Two-photon Rabi model: which of two sectors lies lower

A doublet (σz = ±1, σ₊ = σ₋† = |↑⟩⟨↓|) couples to an untruncated oscillator a. In units of a's quantum,
H = a†a + 0.1σz + 0.25(a² + a†²)(σ₊ + σ₋).
E₁ is the lowest energy among the states that H connects to |0,↓⟩ (no quanta), and E₂ the same for |0,↑⟩. Enclose E₂ − E₁.

Bounds are rounded outwards (lower ones down, upper ones up), and pivots are rounded down. Gaps come from the printed numbers.

First sector. a²σ₊ annihilates |0,↓⟩, and a†²σ₊ and a†²σ₋ alternately generate |0,↓⟩, |2,↑⟩, |4,↓⟩, |6,↑⟩, |8,↓⟩, …. In this chain d(n) = ⟨n|H|n⟩ and β(n) = ⟨n−1|H|n⟩², counting sites from 0.
|4j,↓⟩: d(2j) = 4j − 0.1, β(2j) = 0.0625(4j)(4j−1).
|4j+2,↑⟩: d(2j+1) = (4j+2) + 0.1 = 4j + 2.1, β(2j+1) = 0.0625(4j+2)(4j+1).
Thus d = −0.1, 2.1, 3.9, 6.1, 7.9, 10.1, 11.9, 14.1, … and β = 0, 0.125, 0.75, 1.875, 3.5, 5.625, 8.25, 11.375, ….

Second sector. a²σ₋ annihilates |0,↑⟩, and a†²σ₋ and a†²σ₊ alternately generate |0,↑⟩, |2,↓⟩, |4,↑⟩, |6,↓⟩, |8,↑⟩, ….
|4j,↑⟩: d(2j) = 4j + 0.1, β(2j) = 0.0625(4j)(4j−1).
|4j+2,↓⟩: d(2j+1) = (4j+2) − 0.1 = 4j + 1.9, β(2j+1) = 0.0625(4j+2)(4j+1).
Thus d = 0.1, 1.9, 4.1, 5.9, 8.1, 9.9, 12.1, 13.9, … and β = 0, 0.125, 0.75, 1.875, 3.5, 5.625, 8.25, 11.375, ….

In the first sector, ψ = (50, −9, 2) has Σψ² = 2585 and Σdψ² = −250 + 170.1 + 15.6 = −64.3, and the links subtract 2(450√0.125 + 18√0.75) ≥ 349.3, so ⟨H⟩ ≤ (−64.3 − 349.3)/2585 ≤ −0.16. For any weight q > 0, a link can lower the energy by at most qψ(n)² + (β/q)ψ(n−1)², by a completed square. So H ≥ diag R, with R(n) = d(n) − q(n) − β(n+1)/q(n+1) and q(0) = 0. In the second sector, q(2j) = 0.625(4j) and q(2j+1) = 0.625(4j+2) give
R(2j) = 4j + 0.1 − 0.625(4j) − 0.1(4j+1) = 1.1j,
R(2j+1) = 4j + 1.9 − 0.625(4j+2) − 0.1(4j+3) = 1.1j + 0.35.
Beyond site 3, R(n) ≥ R(4) = 2.2 ≥ x = 0.024, so there the pivots of H − x, eliminated inwards by p(n) = d(n) − x − β(n+1)/p(n+1), are at least q(n). From q(4) = 5, rounding down:
p(3): 5.876 − 3.5/5 → 5.176
p(2): 4.076 − 1.875/5.176 → 3.713
p(1): 1.876 − 0.75/3.713 → 1.674
p(0): 0.076 − 0.125/1.674 → 0.001
All are positive, so E₂ ≥ 0.024 > −0.16 ≥ E₁.

Conversely, for E₂, ψ = (20, −4, 1) has Σψ² = 417 and Σdψ² = 40 + 30.4 + 4.1 = 74.5, and the links subtract 2(80√0.125 + 4√0.75) ≥ 63.49, so ⟨H⟩ ≤ (74.5 − 63.49)/417 ≤ 0.027. For E₁, q(2j) = 0.625(4j) and q(2j+1) = 0.625(4j+2) give
R(2j) = 4j − 0.1 − 0.625(4j) − 0.1(4j+1) = 1.1j − 0.2,
R(2j+1) = 4j + 2.1 − 0.625(4j+2) − 0.1(4j+3) = 1.1j + 0.55.
Beyond site 3, R(n) ≥ R(4) = 2 ≥ x = −0.162, and from q(4) = 5:
p(3): 6.262 − 3.5/5 → 5.562
p(2): 4.062 − 1.875/5.562 → 3.724
p(1): 2.262 − 0.75/3.724 → 2.06
p(0): 0.062 − 0.125/2.06 → 0.001
Hence 0.184 ≤ E₂ − E₁ ≤ 0.027 + 0.162 = 0.189.

With more digits, and the two gaps' sum relative to the splitting of about 0.186:
last site kept | E₁ | E₂ | both gaps/splitting | decided | time
1 | [−0.1637, −0.1554] | [0.020, 0.034] | 0.12 | yes | 7 ms
2 | [−0.16097, −0.16022] | [0.0249, 0.0261] | 0.010 | yes | 7 ms
3 | [−0.160701, −0.160643] | [0.025270, 0.025370] | 8.5e-4 | yes | 8 ms
4 | [−0.1606819, −0.1606772] | [0.0253036, 0.0253117] | 6.9e-5 | yes | 7 ms
So 0.185980 ≤ E₂ − E₁ ≤ 0.185994 from the last row, against 0.2 without the coupling. The last row's upper states have ⟨a†a⟩ ≈ 0.0638 and ⟨σz⟩ ≈ −0.943, against ⟨a†a⟩ ≈ 0.0954 and ⟨σz⟩ ≈ 0.914 (uncertified).

With the couplings scaled by λ:
λ | E₂ − E₁
0.25 | [0.199, 0.200]
0.5 | [0.196, 0.197]
0.75 | [0.192, 0.193]
1 | [0.185, 0.186]
1.25 | [0.176, 0.177]
1.5 | [0.162, 0.163]